A moment hierarchy for spins 5/2 on a trivalent cage of 4 triangles and 10 hexagons

All 24 sites have spin s = 5/2. H = Σ J Sᵢ·Sⱼ over 36 bonds:
J = 1 on the path 1–2–…–24, 1–10, 1–14, 2–7, 3–16, 4–24, 5–12, 6–8, 9–11, 13–23, 15–21, 17–19, 18–24, 20–22
It has 4.7×10¹⁸ states and 8 site symmetries. Enclose its ground-state energy E₀.

Bounds are rounded outwards (lower ones down, upper ones up). Gaps and percentages come from the printed bounds.

Luttinger–Tisza. As a matrix, J + diag(μ) ⪰ 0 for μ = 2.98 on {1,2,5,12,15,16,23,24}, 2.94 on {3,4,13,14}, 2.06 on {6,7,10,11,17,18,21,22} and 1.85 on {8,9,19,20}. Then H + ½Σ μSᵢ² is a sum of squares, and E₀ ≥ −½Σ μ s(s+1) = −½(8×2.98×8.75 + 4×2.94×8.75 + 8×2.06×8.75 + 4×1.85×8.75) ≥ −260.23. With s² instead, unentangled states have ⟨H⟩ ≥ −185.88.

Or split H into solvable pieces and their symmetry images, and add up the minima. S(A) sums the spins on the sites A:
  0.5 S₁·S(2,10,14) ≥ −0.5×(5/2)×(15/2 + 1) = −10.625 [8 images]
  0.5 S₁·S(10,14) ≥ −0.5×(5/2)×(5 + 1) = −7.5 [8 images]
  0.5 S(6,7,8)² ≥ 0.5×(1/2)×(3/2) = 0.375; likewise S(9,10,11)², S(17,18,19)² and S(20,21,22)²
  S₃·S₄ ≥ −(5/2)×(5/2 + 1) = −8.75; likewise S₁₃·S₁₄
  S₈·S₉ ≥ −(5/2)×(5/2 + 1) = −8.75; likewise S₁₉·S₂₀
Pairs in several pieces get their full J: 2×0.5 = 1 on 1–2, 1–10, 1–14 (and pairs equivalent by symmetry). Subtract the squares' s(s+1) terms, 6×8.75 = 52.5. So E₀ ≥ −8×10.625 − 8×7.5 + 4×0.375 − 2×8.75 − 2×8.75 − 52.5 = −231. Luttinger–Tisza's optimum would make 0.5 S₁·S(2,10,14) ≈ −13.0, below its minimum.

Matrix-product states of spin 0 keeping 10, 30, 100 and 300 multiplets (82 s) certify E₀ ≤ −202.63, −207.02, −207.68 and −207.77. From below, minimize ⟨H⟩ over moments that obey ⟨O†O⟩ ≥ 0 for O in a growing span of operators, and two commutator conditions that any ground state meets. Quadratics are Sᵢ·Sⱼ, Sᵢ×Sⱼ and the symmetric traceless tensors SᵢᵃSⱼᵇ (also with i = j). Gaps are relative to the best trial energy, −207.77:
  the identity and the 24 spins, which is Luttinger–Tisza with the best μ (46 moments, <0.1 s): E₀ ≥ −259.87, gap 25%
  + quadratics on the 36 bonds (467 moments, 0.2 s): E₀ ≥ −211.67, gap 1.9%
  + quadratics on 96 pairs within distance 2 (1829 moments, 4 s): E₀ ≥ −210.72, gap 1.4%
  + ⟨[H, Sᵢ·Sⱼ×Sₖ]⟩ = 0 on connected sites (1829 moments, 4 s): no gain at this precision
  + ⟨[O†, [H, O]]⟩ ≥ 0 on bonds (1829 moments, 4 s): no gain at this precision
So −8.780 ≤ E₀/24 ≤ −8.657. Entanglement gains at least −185.88 + 207.77 = 21.89, and the enclosure's width, 2.95, is 13% of that.

The quadratics gain 49.15 in reaching −210.72. That bound falls to −214.60 (8% of the gain lost) without Sᵢ·Sⱼ, falls to −249.68 (79% of the gain lost) without Sᵢ×Sⱼ and barely changes without the tensors.

Uncertified mean ⟨Sᵢ·Sⱼ⟩ in the last relaxation (trial state in brackets), for 56 of the 276 pairs:
  distance 1: −6.76 (−6.73) on 4 pairs like 1–2, −6.99 (−6.93) on 8 pairs like 1–10, −6.73 (−6.68) on 8 pairs like 1–14, −6.72 (−6.66) on 2 pairs like 3–4, −4.75 (−4.81) on 4 pairs like 6–7, −3.29 (−3.05) on 8 pairs like 6–8, −7.57 (−7.53) on 2 pairs like 8–9
  distance 2: 5.71 (5.69) on 8 pairs like 1–3
  distance 3: −5.30 (−5.21) on 8 pairs like 1–4
  distance 4: 4.86 (4.75) on 4 pairs like 1–5
The pieces' gap of 11% arises as the trial state's unrounded correlations give 0.5 S₁·S(2,10,14) ≈ −10.17 against −10.625, 0.5 S₁·S(10,14) ≈ −6.80 against −7.5, 0.5 S(6,7,8)² ≈ 2.2 against 0.375, S₃·S₄ ≈ −6.7 against −8.75 and S₈·S₉ ≈ −7.5 against −8.75.

With ⟨H⟩ at most the trial energy, quadratics and commutators certify that in any ground state ⟨Sᵢ·Sⱼ⟩, averaged over the 8 pairs like 6–8, is in [−4.66, −1.77], out of [−8.75, 6.25]. Likewise S(S+1) ≤ 32.2, so the total spin is at most 5.